Sum-rule bounds on the polarizability of ArF⁺

ArF⁺ has a bond of 1.62 Å, with z pointing from Ar to F. Ĥ is the Coulomb Hamiltonian of 6 electrons (20 more are frozen) in 6 orbitals: 7σ² 3π⁴ of Hartree–Fock (RHF) in aug-cc-pVDZ, and the 3 virtual combinations spanning their coupled response to an electric field along z. Its rounded integrals define a finite-basis problem, not the continuum one. Energies are in Eh, with totals counted from E(RHF) = −625.622 Eh. The Fock levels are 7σ −1.101 (53% on Ar), 3π −0.971 (73% on Ar), v₁ −0.321 (52% on F) and v₂ 0.313. Percentages are uncertified weights of orbitals on atoms and, below, of vectors in excitations i → a of the RHF determinant (only the largest are listed).

ψ is the lowest of 55 ¹A₁ states (in C₂v). An excited state n, at ω above it, has strength s = |⟨n|Z|ψ⟩|², where Z sums the electrons' coordinates. Bound α_zz = 2Σs/ω in atomic units, from the sums m_k = Σsωᵏ, which are expectation values in ψ, and a sharp floor under ω. Bounds are rounded outwards. Widths are taken from the printed bounds; other table entries, intermediate steps and diagnostics use unrounded values.

Z takes ψ into 54 excited ¹A₁ states, as 65% 7σ → v₁ and 33% 3π → v₂. The lowest (99.7% 3π² → v₁²) has ω ≥ Δ = 0.570. Both ψ and Δ come from an untimed diagonalization, and are then verified. The sums are m₀ = 4.90934, m₁ = 3.70848, m₂ = 2.99516 and m₃ = 2.58065. Putting every ω at Δ gives Unsöld's α_zz ≤ 2m₀/Δ = 9.8187/0.570 ≈ 17.3. The mean is a₁ = m₁/m₀ = 0.75539, so by convexity α_zz ≥ 9.8187/0.75539 ≈ 12.99. With the variance b₁² = m₂/m₀ − a₁² ≈ 0.03948, the worst case is a 2×2 matrix with elements a₁, b₁ and a* that has one level at Δ. That needs a* = 0.570 + 0.03948/(0.75539 − 0.570) ≈ 0.783, so α_zz ≤ 9.8187/(0.75539 − 0.03948/0.7829) ≈ 13.93. From m₃ the true element is a₂ ≈ 0.8862, and 9.8187/(0.75539 − 0.03948/0.8862) ≈ 13.812 is a lower bound again. In general the sums through m_2k fix k Lanczos steps, and α_zz = 2m₀/(a₁ − b₁²/(a₂ − b₂²/…)). As the derivatives of 1/ω alternate in sign, this is too low when cut off after a_k (Gauss), and too high when closed by the a* that puts a pole at Δ (Radau):
k | a_k | b_k | a* | α_zz ≥ | ≤ | width/middle
1 | 0.7554 | 0.1987 | 0.7829 | 12.99 | 13.93 | 7.0%
2 | 0.8862 | 0.1319 | 0.7384 | 13.812 | 13.837 | 0.18%
3 | 2.004 | 0.4393 | 0.7225 | 13.8212 | 13.8226 | 0.010%

The 3 steps take 0.4 ms. At k = 2, Gauss puts the rounded strengths 3.222 at 0.612 and 1.687 at 1.030, and Radau 2.042 at 0.570, 1.590 at 0.744 and 1.277 at 1.066. The uncertified spectrum's main lines are 2.44 at 0.604 (74% 7σ → v₁), 0.696 at 0.617 (73% 3π² → v₁²) and 1.76 at 1.017 (96% 3π → v₂). Radau's pole at Δ gives 52% of its bound, but that level is dark. The upper side has 62% of the unrounded slack. The oscillator strengths sum to 2m₁ = 7.42, against 6 active electrons, and Kirkwood's continuum formula 4m₀²/6 = 16.07 is no lower bound here: it exceeds the upper one.

For comparison, coupled Hartree–Fock with all electrons and all of aug-cc-pVDZ gives α_zz = 18.8 (uncertified). At a frequency ν < 0.570, 2/ω becomes 1/(ω − ν) + 1/(ω + ν). At k = 3, the ν² coefficient of α_zz lies in [31.427, 31.477], and α_zz(ν) in:
ν | k = 1 | k = 2 | k = 3
0.17 | [13.6, 15.0] | [14.786, 14.834] | [14.8012, 14.8046]
0.34 | [16.3, 19.7] | [18.92, 19.20] | [18.985, 19.013]
0.51 | [23.8, 52.8] | [38.9, 47.1] | [39.7, 41.4]

Changing Ar–F from 1.62 Å, with new orbitals:
Ar–F | Δ | m₀ | a₁ | b₁ | α_zz at k = 1 | at k = 3
1.40 Å | 0.710 | 4.895 | 0.8858 | 0.123 | [11.05, 11.30] | [11.2823, 11.2832]
1.90 Å | 0.461 | 4.534 | 0.6093 | 0.240 | [14.8, 16.8] | [16.6947, 16.7027]
2.20 Å | 0.306 | 4.274 | 0.4676 | 0.279 | [18.2, 23.2] | [23.006, 23.051]
2.60 Å | 0.182 | 3.790 | 0.3281 | 0.302 | [23.1, 35.3] | [34.99, 35.13]

So α_zz rises at each step from 1.40 Å to 2.60 Å.